The curvature of the energy in N for the Bose–Hubbard model on a square antiprism

The bonds ⟨ij⟩ are 1–2, 1–3, 1–7, 1–8, 2–3, 2–4, 2–8, 3–4, 3–5, 4–5, 4–6, 5–6, 5–7, 6–7, 6–8, 7–8. N bosons have H = −Σ t(bᵢ†bⱼ + bⱼ†bᵢ) + Σ U nᵢ(nᵢ − 1)/2. With E(N) the lowest eigenvalue, is G = E(N + 1) + E(N − 1) − 2E(N) positive?
  (a) N = 2; t = 1 on 1–2, 1–8, 2–3, 3–4, 4–5, 5–6, 6–7, 7–8 and 3 elsewhere; U = 20
  (b) N = 2; t = 1; U = 6

Bounds are rounded outwards (lower ones down, upper ones up). Percentages come from the rounded numbers as printed.

(a) Take N = 1. Use the symmetric wavefunction ψ of the N positions, labelled by the sites' occupations. A hop from a site with n bosons then carries a factor n. No off-diagonal element is positive, so by Perron–Frobenius some ground state is nonnegative and has every symmetry. Up to the site permutations (1 2 3 4 5 6 7 8) and (1 3)(4 8)(5 7), the amplitudes (with their weights) are ψ₁ on 10000000 (8). The weight w counts the configurations that share an amplitude, times N!/Π nᵢ!. H is symmetric for the squared norm Σ wψ², and ⟨H⟩ = Σ wψ(Hψ)/Σ wψ². On the amplitudes, H acts as
  (Hψ)₁ = −8ψ₁
So E(1) = −8.

Take N = 2. The amplitudes (with their weights) are ψ₁ on 20000000 (8), ψ₂ on 11000000 (16), ψ₃ on 10100000 (16), ψ₄ on 10010000 (16), ψ₅ on 10001000 (8). Now
  (Hψ)₁ = 20ψ₁ − 4ψ₂ − 12ψ₃
  (Hψ)₂ = −2ψ₁ − 6ψ₂ − 2ψ₃ − 6ψ₄
  (Hψ)₃ = −6ψ₁ − 2ψ₂ − 2ψ₄ − 6ψ₅
  (Hψ)₄ = −6ψ₂ − 2ψ₃ − 6ψ₄ − 2ψ₅
  (Hψ)₅ = −12ψ₃ − 4ψ₄
For any positive ψ, the lowest level is a weighted average of the entry-by-entry ratios Hψ/ψ, as the overlap of ψ with that nonnegative ground state shows. So the least ratio is a lower bound (Barta), while ⟨H⟩ is an upper bound. ψ = (14, 35, 29, 38, 34) gives Hψ = (−208, −524, −434, −564, −500), with ratios of about −14.86, −14.97, −14.97, −14.84, −14.71. The least gives E(2) ≥ −524/35 ≥ −14.9715, and ⟨H⟩ = (−23296 − 293440 − 201376 − 342912 − 136000)/(1568 + 19600 + 13456 + 23104 + 9248) = −4451/299 ≤ −14.8862.

Take N = 3. The amplitudes (with their weights) are ψ₁ on 30000000 (8), ψ₂ on 21000000 (48), ψ₃ on 20100000 (48), ψ₄ on 20010000 (48), ψ₅ on 20001000 (24), ψ₆ on 11100000 (48), ψ₇ on 11010000 (96), ψ₈ on 11001000 (96), ψ₉ on 10101000 (48), ψ₁₀ on 10100100 (48). Now
  (Hψ)₁ = 60ψ₁ − 6ψ₂ − 18ψ₃
  (Hψ)₂ = −ψ₁ + 15ψ₂ − ψ₃ − 3ψ₄ − 8ψ₆ − 6ψ₇
  (Hψ)₃ = −3ψ₁ − ψ₂ + 14ψ₃ − ψ₄ − 3ψ₅ − 2ψ₆ − 2ψ₇ − 6ψ₉
  (Hψ)₄ = −3ψ₂ − ψ₃ + 17ψ₄ − ψ₅ − 8ψ₇ − 2ψ₈ − 6ψ₁₀
  (Hψ)₅ = −6ψ₃ − 2ψ₄ + 20ψ₅ − 4ψ₈ − 12ψ₉
  (Hψ)₆ = −8ψ₂ − 2ψ₃ − 8ψ₇ − 6ψ₈
  (Hψ)₇ = −3ψ₂ − ψ₃ − 4ψ₄ − 4ψ₆ − ψ₇ − 7ψ₈ − ψ₉ − 3ψ₁₀
  (Hψ)₈ = −ψ₄ − ψ₅ − 3ψ₆ − 7ψ₇ − 7ψ₈ − ψ₉ − 4ψ₁₀
  (Hψ)₉ = −6ψ₃ − 6ψ₅ − 2ψ₇ − 2ψ₈ − 6ψ₉ − 2ψ₁₀
  (Hψ)₁₀ = −6ψ₄ − 6ψ₇ − 8ψ₈ − 2ψ₉ − 2ψ₁₀
ψ = (4, 13, 10, 15, 13, 28, 30, 35, 23, 32) gives Hψ = (−18, −268, −193, −309, −246, −574, −615, −718, −470, −660), with ratios of about −4.5, −20.62, −19.3, −20.6, −18.92, −20.5, −20.5, −20.51, −20.43, −20.625. The least gives E(3) ≥ −165/8 = −20.625, and ⟨H⟩ = (−576 − 167232 − 92640 − 222480 − 76752 − 771456 − 1771200 − 2412480 − 518880 − 1013760)/(128 + 8112 + 4800 + 10800 + 4056 + 37632 + 86400 + 117600 + 25392 + 49152) ≤ −20.4825.

Hence G ≥ −20.625 − 8 − 2·(−14.8862) = 1.1474 and G ≤ −20.4825 − 8 − 2·(−14.9715) = 1.4605, a range of 24% of the uncertified numerical value 1.287. So G > 0, and at any chemical potential μ strictly between −6.8862 and −5.7388, E − μN is lower at N = 2 than at 1 or 3.

(b) Take N = 1. Up to the site permutations (1 2 3 4 5 6 7 8) and (1 3)(4 8)(5 7), the amplitudes (with their weights) are ψ₁ on 10000000 (8). Now
  (Hψ)₁ = −4ψ₁
So E(1) = −4.

Take N = 2. The amplitudes (with their weights) are ψ₁ on 20000000 (8), ψ₂ on 11000000 (16), ψ₃ on 10100000 (16), ψ₄ on 10010000 (16), ψ₅ on 10001000 (8). Now
  (Hψ)₁ = 6ψ₁ − 4ψ₂ − 4ψ₃
  (Hψ)₂ = −2ψ₁ − 2ψ₂ − 2ψ₃ − 2ψ₄
  (Hψ)₃ = −2ψ₁ − 2ψ₂ − 2ψ₄ − 2ψ₅
  (Hψ)₄ = −2ψ₂ − 2ψ₃ − 2ψ₄ − 2ψ₅
  (Hψ)₅ = −4ψ₃ − 4ψ₄
ψ = (20, 33, 34, 38, 38) gives Hψ = (−148, −250, −258, −286, −288), with ratios of about −7.4, −7.58, −7.59, −7.53, −7.58. The least gives E(2) ≥ −129/17 ≥ −7.5883, and ⟨H⟩ = (−23680 − 132000 − 140352 − 173888 − 87552)/(3200 + 17424 + 18496 + 23104 + 11552) ≤ −7.5562.

Take N = 3. The amplitudes (with their weights) are ψ₁ on 30000000 (8), ψ₂ on 21000000 (48), ψ₃ on 20100000 (48), ψ₄ on 20010000 (48), ψ₅ on 20001000 (24), ψ₆ on 11100000 (48), ψ₇ on 11010000 (96), ψ₈ on 11001000 (96), ψ₉ on 10101000 (48), ψ₁₀ on 10100100 (48). Now
  (Hψ)₁ = 18ψ₁ − 6ψ₂ − 6ψ₃
  (Hψ)₂ = −ψ₁ + 3ψ₂ − ψ₃ − ψ₄ − 4ψ₆ − 2ψ₇
  (Hψ)₃ = −ψ₁ − ψ₂ + 4ψ₃ − ψ₄ − ψ₅ − 2ψ₆ − 2ψ₇ − 2ψ₉
  (Hψ)₄ = −ψ₂ − ψ₃ + 5ψ₄ − ψ₅ − 4ψ₇ − 2ψ₈ − 2ψ₁₀
  (Hψ)₅ = −2ψ₃ − 2ψ₄ + 6ψ₅ − 4ψ₈ − 4ψ₉
  (Hψ)₆ = −4ψ₂ − 2ψ₃ − 4ψ₇ − 2ψ₈
  (Hψ)₇ = −ψ₂ − ψ₃ − 2ψ₄ − 2ψ₆ − ψ₇ − 3ψ₈ − ψ₉ − ψ₁₀
  (Hψ)₈ = −ψ₄ − ψ₅ − ψ₆ − 3ψ₇ − 3ψ₈ − ψ₉ − 2ψ₁₀
  (Hψ)₉ = −2ψ₃ − 2ψ₅ − 2ψ₇ − 2ψ₈ − 2ψ₉ − 2ψ₁₀
  (Hψ)₁₀ = −2ψ₄ − 2ψ₇ − 4ψ₈ − 2ψ₉ − 2ψ₁₀
ψ = (8, 18, 19, 23, 24, 31, 35, 39, 37, 40) gives Hψ = (−78, −190, −203, −244, −244, −328, −374, −417, −388, −426), with ratios of about −9.75, −10.56, −10.68, −10.61, −10.17, −10.58, −10.69, −10.69, −10.49, −10.65. The least gives E(3) ≥ −139/13 ≥ −10.6924, and ⟨H⟩ = (−4992 − 164160 − 185136 − 269376 − 140544 − 488064 − 1256640 − 1561248 − 689088 − 817920)/(512 + 15552 + 17328 + 25392 + 13824 + 46128 + 117600 + 146016 + 65712 + 76800) ≤ −10.6259.

Hence G ≥ −10.6924 − 4 − 2·(−7.5562) = 0.42 and G ≤ −10.6259 − 4 − 2·(−7.5883) = 0.5507, a range of 27% of the numerical value 0.486. So G > 0, and at any chemical potential μ strictly between −3.5562 and −3.1362, E − μN is lower at N = 2 than at 1 or 3.